The 1⁻ sectors of a biexciton of mass ratio 2.5

Two holes (1, 2) of charge +1 and mass 2.5 and two electrons (3, 4) of charge −1 and mass 1 move in continuous three-dimensional space, with H = Σ pᵢ²/2mᵢ + Σᵢ<ⱼ qᵢqⱼ/rᵢⱼ, ħ = 1 and zero total momentum. The orbital function has L = 1 and odd parity. A sector is named by its signs under exchange of the holes and of the electrons, +1 for a spin singlet and −1 for a triplet. Where does each sector's continuum start, and can levels be proved to lie below it?

Bounds are rounded outwards (lower ones down, upper ones up). Binding energies and percentages come from the printed trial energies and the exact thresholds, and are rounded down.

A trial energy proves binding if it's below the lowest breakup that the sector's symmetry allows. An exciton has the reduced mass 5/7, levels at (−5/14)/n², and ⟨r⟩ = 2.10 in 1s. Two 1s excitons need a relative angular momentum ℓ = 1. Exchanging both the holes and the electrons swaps them, so the product of the signs must be (−1)^ℓ = −1. Excitons in different states can be combined with any signs. A verified local energy (Barta) puts the trion with two holes above −0.3819 and that with two electrons above −0.3756, which is higher than any threshold below.

The trial functions are sums of 1, 4, 12, 35, 100 and 300 correlated Gaussians times a vector, projected on each sector, optimized under a growing cap on their widths and evaluated in ball arithmetic. A last basis of 450 is optimized for four levels. Mean distances are uncertified.

Sector (+1, +1): the signs' product is +1, and the threshold is 1s + 2s, at (−5/14)(1 + 1/4) = −25/56 ≈ −0.44643.
Upper bounds: −0.40594, −0.46006, −0.47824, −0.48168, −0.48214, −0.48217 (49 s).
Four Ritz values: −0.48216, −0.44966, −0.44641, −0.44637.
At least two levels are bound, by at least 0.0357 and 0.00323. The lowest trial energy is 8.00% below the threshold. Its lowest trial state has ⟨r⟩ = 5.91 (hole–hole), 5.17 (hole–electron) and 6.10 (electron–electron).

Sector (+1, −1): the signs' product is −1, and the threshold is 1s + 1s, at (−5/14)(1 + 1) = −5/7 ≈ −0.71429.
Upper bounds: −0.63708, −0.70470, −0.71139, −0.71352, −0.71377, −0.71421 (28 s).
Four Ritz values: −0.71424, −0.71417, −0.71405, −0.71385.
The best, −0.71424, isn't below the threshold, which neither proves nor excludes binding.

Sector (−1, +1): the signs' product is −1, and the threshold is 1s + 1s, at (−5/14)(1 + 1) = −5/7 ≈ −0.71429.
Upper bounds: −0.63787, −0.70499, −0.71141, −0.71354, −0.71349, −0.71421 (48 s).
Four Ritz values: −0.71424, −0.71418, −0.71406, −0.71387.
The best, −0.71424, isn't below the threshold, which neither proves nor excludes binding.

Sector (−1, −1): the signs' product is +1, and the threshold is 1s + 2s, at (−5/14)(1 + 1/4) = −25/56 ≈ −0.44643.
Upper bounds: −0.39164, −0.44432, −0.44594, −0.44630, −0.44633, −0.44641 (27 s).
Four Ritz values: −0.44642, −0.44642, −0.44640, −0.44638.
The best, −0.44642, isn't below the threshold, which neither proves nor excludes binding.

The trial energy for (+1, +1) lies above two 1s excitons, at −5/7, and would prove nothing without the symmetry argument.